Barta bounds for the 4pπ level of AlN¹⁹⁺ at R = 0.4

An electron in ℝ³ has H = −½Δ − 13/r_A − 7/r_B in atomic units, with A and B fixed 0.4 apart. With ξ = (r_A+r_B)/0.4 and η = (r_B−r_A)/0.4, 4pπ is ρe^(iφ)f(ξ)g(η), in cylindrical ρ and φ, where f has 2 nodes and g has no node. We enclose its energy E without any integral.

Bounds are rounded outwards (lower ones down, upper ones up). Gaps come from the printed bounds.

For E = −(25/2)p², 2r_Ar_B(H−E) acts on fg as the sum of
X = −(ξ²−1)∂² − 4ξ∂ + p²(ξ²−1) − 8ξ and Y = −(1−η²)∂² + 4η∂ + p²(1−η²) − 2.4η.
X's third eigenvalue α and Y's lowest β grow with p and cancel at 4pπ, so α + β ≥ 0 at some p proves E ≥ −(25/2)p². Barta's inequality, applied between the nodes, keeps them within the ranges of Xf/f and Yg/g for trial functions with the right numbers of nodes. These ratios have poles unless Xf and Yg vanish at the nodes.

From below, take p = 0.928, t = (ξ−1)/(ξ+1) in [0,1), and f = (ξ+1)^(2.311) e^(−0.928ξ)h(t). Then Xf/f has the term (1.856×4.311 − 8)ξ ≥ 0.001216, and the rest is −8.9112 − 7.6517t − [t(1−t)²h″ + (2 − 1.09t − 4.622t²)h′]/h. Put h = (t−0.3564)(t−0.6402)exp(∫v dt) with v ≈ 0.0603 − 0.0177t, which makes Xf vanish at 0.3564 and 0.6402. That makes the rest
−0.2961 + 0.0886t − 0.1138t² − 0.0015t³ + 0.0028t⁴ − 0.0003t⁵,
whose turning and end values are −0.2961 at t = 0, −0.2789 at 0.39 and −0.3204 at 1. Adding the ξ term's 0.001216, α ≥ −0.320.
Put g = exp(∫v dη) with v = 0.611 + 0.102η. Then Yg/g = 0.8612 − 2.4η − 0.8612η² − (1−η²)(0.4753 + 0.1246η + 0.0104η²) + 4η(0.611 + 0.102η)
= 0.3859 − 0.0806η + 0.0117η² + 0.1246η³ + 0.0104η⁴,
whose turning and end values are 0.3640 at η = −1, 0.4142 at −0.51, 0.3636 at 0.42 and 0.4520 at 1. So β ≥ 0.363, α + β ≥ 0.043, and E ≥ −(25/2)(0.928)² ≥ −10.765. Here and below, coefficients are shown rounded, but each step and value uses the exact ones.

From above, take p = 0.92, and f = (ξ+1)^(2.347) e^(−0.92ξ)h(t). Then Xf/f has the term (1.84×4.347 − 8)ξ ≤ −0.00152, and the rest is −9.0125 − 7.8554t − [t(1−t)²h″ + (2 − 0.986t − 4.694t²)h′]/h. Put h = (t−0.3626)(t−0.6447)exp(∫v dt) with v ≈ 0.0718 − 0.0191t, which makes Xf vanish at 0.3626 and 0.6447. That makes the rest
−0.5382 + 0.1059t − 0.1088t² − 0.0052t³ + 0.0035t⁴ − 0.0004t⁵,
whose turning and end values are −0.5382 at t = 0, −0.5128 at 0.48 and −0.5432 at 1. Adding the ξ term's −0.00152, α ≤ −0.514.
Put g = exp(∫v dη) with v = 0.625 + 0.072η. Then Yg/g = 0.8464 − 2.4η − 0.8464η² − (1−η²)(0.4626 + 0.09η + 0.0052η²) + 4η(0.625 + 0.072η)
= 0.3838 + 0.01η − 0.1010η² + 0.09η³ + 0.0052η⁴,
whose turning and end values are 0.1880 at η = −1, 0.3840 at 0.05, 0.3733 at 0.66 and 0.3880 at 1. So β ≤ 0.388, α + β ≤ −0.126, and E ≤ −(25/2)(0.92)² ≤ −10.58.

At p = 0.928, α's floor −0.320 becomes −1.11 with the node 0.3564 at 0.3464, −2.64 with the node 0.3564 at 0.3664, −7.09 with the node 0.6402 at 0.6302 and −1.95 with the node 0.6402 at 0.6502. At p = 0.928, β's floor 0.363 becomes −2.00 without the coefficient 0.611 and −0.05 without the coefficient 0.102. Without (ξ+1)^(2.311), Xf/f would fall like −4.288ξ and give no bound.

Tuning p, the nodes and the polynomials in the two exponents, of the listed degrees in t and η, gives these bounds on E. It starts from a fit to the finite-difference results below. The slack is how far the floors lie under α and β at the true p.
degrees | lower | upper | gap/(−E) | slack under α, β | time
2, 0 | −13.1 | −9.2 | 36% | 5×10⁻⁵, 3 | 0.1 s
2, 1 | −10.99 | −10.63 | 3.4% | 5×10⁻⁵, 0.4 | 0.1 s
3, 2 | −10.706 | −10.682 | 0.22% | <10⁻⁶, 0.02 | 0.1 s
3, 3 | −10.6925 | −10.6908 | 0.016% | <10⁻⁶, 0.002 | 0.1 s
4, 4 | −10.691272 | −10.691247 | 0.00023% | <10⁻⁶, 9×10⁻⁶ | 0.1 s

Finite differences, uncertified, give E ≈ −10.6913 and α = −β ≈ −0.3793, with f vanishing at t ≈ 0.359 and 0.642. At degree 2, the best Yg/g touches its floor at −1.00 (weight 0.13) and 0.42 (weight 0.87), the weights being the Lagrange multipliers of the search for the highest floor. As a distribution these have ⟨η⟩ = 0.24 and ⟨η²⟩ = 0.28, against the true 0.24 and 0.24.